Lehmann's bounds on four ¹Σ⁺ levels of LiHe₃⁷⁺ (line, R = 1 bohr)

Two electrons move in the continuum around fixed nuclei: Li, He(1), He(2) and He(3) lie on a line in that order, with spacing R, where R = 1. In atomic units Ĥ = h₁ + h₂ + 1/r₁₂, with h = −∇²/2 − 3/r_Li − 2/r_He(1) − 2/r_He(2) − 2/r_He(3). Energies omit the nuclear repulsion, 2·4/1 + 6/1 + 4/2 + 6/2 + 6/3 = 21. The point group is C∞v, of whose rotations about the z axis only multiples of 45° are used to sort the states. In the sector ¹Σ⁺ (totally symmetric), the levels are E₀ ≤ E₁ ≤ …, with each multiplet counted once. Enclose the lowest few together.

Energy bounds are rounded outwards (lower ones and ρ down, upper ones up), and certified gaps are rounded up. Heights above E₀ and their percentages come from the printed bounds.

The states of h below −1.98 are counted by the eigenvalues above 1 of its Birman–Schwinger kernel. Expanding that in 2024 Sturmians, with a bound on the rest, shows that eigenvalue number 27 is at most 0.976, so there are only 26: 10×σ + 5×π + 2×δ + φ. Gaussian orbitals |i⟩ approximate those, and δ + 5×σ + 3×π more allow for correlation. Bounds on their residuals prove h ≥ Σ eᵢ|i⟩⟨i| − 1.98(1 − P), where P projects on all 39. These are the main ones used below, with their radius about the centre of charge, their mean inverse distance from each kind of centre (which shows where they sit) and their e:

orbital | √⟨r²⟩ | ⟨1/r_Li⟩ | ⟨1/r_He(1)⟩ | ⟨1/r_He(2)⟩ | ⟨1/r_He(3)⟩ | e
1σ | 1.14 | 2.22 | 1.59 | 0.76 | 0.42 | −8.622
2σ | 1.08 | 1.21 | 1.16 | 1.74 | 0.85 | −7.547
3σ | 1.31 | 1.03 | 1.41 | 1.13 | 1.24 | −6.243
4σ | 1.58 | 0.66 | 0.95 | 1.33 | 1.57 | −4.740

Without repulsion a configuration has its bare energy, the sum of its e. A state with an electron outside P is only known to lie above −8.622 − 1.98 = −10.602, a ceiling on every bound from these orbitals. Bazley's projection restores part of the repulsion: by Cauchy–Schwarz, 1/r₁₂ is at least the operator that is (Q r₁₂ Q)⁻¹ on a set Q of configurations and 0 elsewhere, so that replacement lowers every level.

Alone in Q, a configuration is lifted by 1/⟨r₁₂⟩, which is less than its true ⟨1/r₁₂⟩, while the others stay at their bare energies. The lowest few are:

sector | configuration | bare | ⟨r₁₂⟩ | bare + 1/⟨r₁₂⟩ | ⟨1/r₁₂⟩
¹Σ⁺ | (1σ)² | −8.622 − 8.622 = −17.244 | 0.9551 | −16.20 | 1.46
¹Σ⁺ | 1σ 2σ | −8.622 − 7.547 = −16.169 | 1.234 | −15.36 | 1.25
¹Σ⁺ | (2σ)² | −7.547 − 7.547 = −15.094 | 1.333 | −14.34 | 1.13
¹Σ⁺ | 1σ 3σ | −8.622 − 6.243 = −14.865 | 1.605 | −14.24 | 1.11
¹Σ⁺ | 2σ 3σ | −7.547 − 6.243 = −13.790 | 1.142 | −12.91 | 1.23
¹Σ⁺ | 1σ 4σ | −8.622 − 4.740 = −13.362 | 2.075 | −12.88 | 0.771
¹Σ⁺ | (3σ)² | −6.243 − 6.243 = −12.486 | 1.565 | −11.85 | 0.985

That projection supplies a ρ ≤ Eₙ. Take the lowest n Ritz functions ψ of K correlated Gaussians, with upper bounds λ and residuals r = (Ĥ − λ)ψ. If their matrix of (Ĥ − x)(Ĥ − ρ) has k negative eigenvalues, then at least k levels lie between x and ρ, so Eₙ₋ₖ > x. That is Lehmann's bound. Even with half its kinetic energy, h is certified to stay above −15.5. So with T the electrons' kinetic energy and any s > 0, Ĥ + c ≥ (T + s)/2 for c = 31 + s/2. Dividing the product by Ĥ + c gives a weighted bound, in which (ρ + c)μ takes the place of ‖r‖² when x is near λ, for a certified μ ≥ 2⟨r|(T + s)⁻¹|r⟩. For comparison, "one by one" estimates the gap from applying that to single functions from the top down, each taking as its ρ the better of the result for the level above and Bazley's bound on it.

¹Σ⁺ has 15·16/2 (σ⊗σ) + 8·9/2 (π⊗π) + 3·4/2 (δ⊗δ) + 1·2/2 (φ⊗φ) = 163 configurations. With Q made from the lowest orbitals:

orbitals | size of Q | E₀ ≥ | E₁ ≥ | E₂ ≥ | E₃ ≥ | E₄ ≥
1 | 1 | −16.198 | −16.169 | −15.094 | −14.865 | −13.790
2 | 3 | −16.168 | −15.251 | −14.865 | −14.252 | −13.790
3 | 6 | −16.146 | −15.203 | −14.240 | −13.988 | −13.362
4 | 10 | −16.139 | −15.195 | −14.204 | −13.923 | −12.856
8 | 13 | −16.130 | −15.191 | −14.196 | −13.922 | −12.853
12 | 25 | −16.112 | −15.172 | −14.184 | −13.908 | −12.843
18 | 47 | −16.108 | −15.167 | −14.172 | −13.899 | −12.815
26 | 74 | −16.103 | −15.163 | −14.168 | −13.891 | −12.807
33 | 101 | −16.085 | −15.138 | −14.153 | −13.873 | −12.793
39 | 163 | −16.061 | −15.111 | −14.124 | −13.836 | −12.752

Take n = 4, ρ = −12.752, s = 10 and c = 36. In brackets is each Ritz value's gap to its weighted lower bound, with both rounded outwards:

K | λ₀ | λ₁ | λ₂ | λ₃ | seconds
8 | −15.620 (13.415) | −14.593 (10.685) | −13.403 (6.633) | −13.096 (5.770) | 0.2
16 | −15.861 (5.505) | −14.870 (3.714) | −13.843 (3.608) | −13.475 (3.549) | 0.5
32 | −15.960 (0.661) | −14.984 (1.483) | −13.995 (1.911) | −13.660 (2.083) | 1.0
64 | −15.991 (0.106) | −15.022 (0.203) | −14.044 (0.484) | −13.721 (0.658) | 3.4
128 | −15.996 (0.018) | −15.030 (0.034) | −14.056 (0.081) | −13.734 (0.121) | 10
256 | −15.9975 (0.0021) | −15.0321 (0.0040) | −14.0585 (0.0092) | −13.736 (0.015) | 35

At K = 256, the certified gaps compare with the estimates from the matrix's diagonal alone:

level | ‖r‖²/(ρ − λ) | unweighted gap | μ(ρ + c)/(ρ − λ) | weighted gap | one by one
E₀ | 1.77/3.2455 ≈ 0.55 | 0.59 | 0.000281·23.248/3.2455 ≈ 0.0020 | 0.0021 | 0.0062
E₁ | 1.90/2.2801 ≈ 0.83 | 1.0 | 0.000385·23.248/2.2801 ≈ 0.0039 | 0.0040 | 0.0090
E₂ | 1.48/1.3065 ≈ 1.1 | 1.6 | 0.000513·23.248/1.3065 ≈ 0.0091 | 0.0092 | 0.037
E₃ | 1.95/0.984 ≈ 2.0 | 1.4 | 0.000603·23.248/0.984 ≈ 0.014 | 0.015 | 0.014

level | leading configurations (uncertified) | best enclosure | height above E₀
E₀ | (1σ)² 86%, 1σ 2σ 10% | [−15.9996, −15.9975] | —
E₁ | 1σ 2σ 75%, 1σ 3σ 12% | [−15.0361, −15.0321] | [0.9614, 0.9675] (±0.32%)
E₂ | (2σ)² 82%, 1σ 3σ 9% | [−14.0677, −14.0585] | [1.9298, 1.9411] (±0.29%)
E₃ | 1σ 3σ 67%, 1σ 4σ 11% | [−13.751, −13.736] | [2.2465, 2.2636] (±0.38%)